Degenerate orbitals and ferromagnetism on a graph of eight sites and 18 bonds

N electrons have the one-particle Hamiltonian T for each spin, and a repulsion U > 0 on every site. Find the lowest eigenvalue E₀ and all ground states for
  (a) T = (c₁†c₂ + c₁†c₃ + c₁†c₄ + c₂†c₃ + c₂†c₄ + 3c₃†c₄ + 2c₃†c₅ + c₃†c₆ + 2c₃†c₇ + c₃†c₈ + c₄†c₅ + 2c₄†c₆ + c₄†c₇ + 2c₄†c₈ + c₅†c₆ + c₅†c₇ + c₆†c₈ + c₇†c₈ + h.c.) − c₁†c₁ − c₂†c₂ + 2c₃†c₃ + 2c₄†c₄; N = 3
  (b) T = (c₁†c₂ + 2c₁†c₃ + 2c₁†c₄ + 2c₂†c₃ + 2c₂†c₄ + 7c₃†c₄ + 2c₃†c₅ + 2c₃†c₆ + 3c₃†c₇ + 2c₃†c₈ + c₄†c₅ + 3c₄†c₆ + c₄†c₇ + 2c₄†c₈ + 2c₅†c₆ + c₅†c₇ + c₆†c₈ + c₇†c₈ + h.c.) − c₁†c₁ − c₂†c₂ + 8c₃†c₃ + 5c₄†c₄ + 3c₆†c₆; N = 3
  (c) T = (c₁†c₂ + c₁†c₃ + c₁†c₄ + c₂†c₃ + c₂†c₄ + 9c₃†c₄ + 3c₃†c₅ + 2c₃†c₆ + 4c₃†c₇ + 2c₃†c₈ + 2c₄†c₅ + 4c₄†c₆ + 2c₄†c₇ + 4c₄†c₈ + c₅†c₆ + 2c₅†c₇ + 4c₆†c₈ + c₇†c₈ + h.c.) − 4c₁†c₁ − 4c₂†c₂ + 5c₃†c₃ + 5c₄†c₄ − 3c₅†c₅; N = 3
  (d) T = (c₁†c₂ + c₁†c₃ + 2c₁†c₄ + c₂†c₃ + 2c₂†c₄ + 5c₃†c₄ + 2c₃†c₅ + c₃†c₆ + 6c₃†c₇ + 2c₃†c₈ + c₄†c₅ + 3c₄†c₆ + 2c₄†c₇ + 3c₄†c₈ + c₅†c₆ + 2c₅†c₇ + c₆†c₈ + 2c₇†c₈ + h.c.) − c₁†c₁ − c₂†c₂ + 5c₃†c₃ + 8c₄†c₄ + 6c₇†c₇; N = 3

(a) With b = c₁ + c₂ + c₃ + c₄, c₃ + c₄ + c₅ + c₆, c₃ + c₅ + c₇, c₄ + c₆ + c₈, c₃ + c₄ + c₇ + c₈, Σ b†b has T's hoppings and the diagonal (1, 1, 4, 4, 2, 2, 2, 2). So T = Σ b†b − 2Σ c†c, and as the squares and the repulsion are nonnegative, E₀ ≥ −2N = −6. Equality requires that no site is doubly occupied, and that all electrons are in orbitals that every b annihilates. These are spanned by
  φ₁ = (−1, 1, 0, 0, 0, 0, 0, 0)
  φ₂ = (0, 0, 1, −1, −1, 1, 0, 0)
  φ₃ = (0, 0, 1, −1, 0, 0, −1, 1)
Filling each with spin up reaches the bound. Sites 2, 6 and 8 belong to one orbital each, so in a ground state each orbital has just one electron. Where two orbitals overlap, avoiding double occupancy then makes their spins symmetric (Mielke and Tasaki). Some of the overlaps link φ₂ and φ₃ at site 3, but nothing links different groups. That leaves free spins 1 and 1/2, or 6 ground states, at E₀ = −6.

(b) With b = c₁ + c₂ + 2c₃ + 2c₄, c₃ + c₄ + c₅ + 2c₆, c₃ + c₅ + c₇, c₄ + c₆ + c₈, 2c₃ + c₄ + c₇ + c₈, Σ b†b has T's hoppings and the diagonal (1, 1, 10, 7, 2, 5, 2, 2). So T = Σ b†b − 2Σ c†c, and E₀ ≥ −2N = −6. The null orbitals are
  φ₁ = (−1, 1, 0, 0, 0, 0, 0, 0)
  φ₂ = (2, 0, 0, −1, −1, 1, 1, 0)
  φ₃ = (6, 0, 1, −4, −1, 2, 0, 2)
Sites 2, 7 and 8 belong to one orbital each. Some of the overlaps link φ₁ and φ₂ at site 1; φ₁ and φ₃ at site 1, so the ground states are one multiplet of spin 3/2, at E₀ = −6.

(c) With b = c₁ + c₂ + c₃ + c₄, 2c₃ + 2c₄ + c₅ + c₆, c₃ + c₅ + 2c₇, c₄ + 2c₆ + 2c₈, 2c₃ + 2c₄ + c₇ + c₈, Σ b†b has T's hoppings and the diagonal (1, 1, 10, 10, 2, 5, 5, 5). So T = Σ b†b − 5Σ c†c, and E₀ ≥ −5N = −15. The null orbitals are
  φ₁ = (−1, 1, 0, 0, 0, 0, 0, 0)
  φ₂ = (1, 0, −11, 10, 7, −5, 2, 0)
  φ₃ = (1, 0, −7, 6, 7, −5, 0, 2)
Sites 2, 7 and 8 belong to one orbital each. Some of the overlaps link φ₁ and φ₂ at site 1; φ₁ and φ₃ at site 1, so the ground states are one multiplet of spin 3/2, at E₀ = −15.

(d) With b = c₁ + c₂ + c₃ + 2c₄, c₃ + c₄ + c₅ + c₆, c₃ + c₅ + 2c₇, 2c₄ + c₆ + c₈, 2c₃ + c₄ + 2c₇ + c₈, Σ b†b has T's hoppings and the diagonal (1, 1, 7, 10, 2, 2, 8, 2). So T = Σ b†b − 2Σ c†c, and E₀ ≥ −2N = −6. The null orbitals are
  φ₁ = (−1, 1, 0, 0, 0, 0, 0, 0)
  φ₂ = (4, 0, 0, −2, −2, 4, 1, 0)
  φ₃ = (2, 0, 0, −1, 0, 1, 0, 1)
Sites 2, 7 and 8 belong to one orbital each. Some of the overlaps link φ₁ and φ₂ at site 1; φ₁ and φ₃ at site 1, so the ground states are one multiplet of spin 3/2, at E₀ = −6.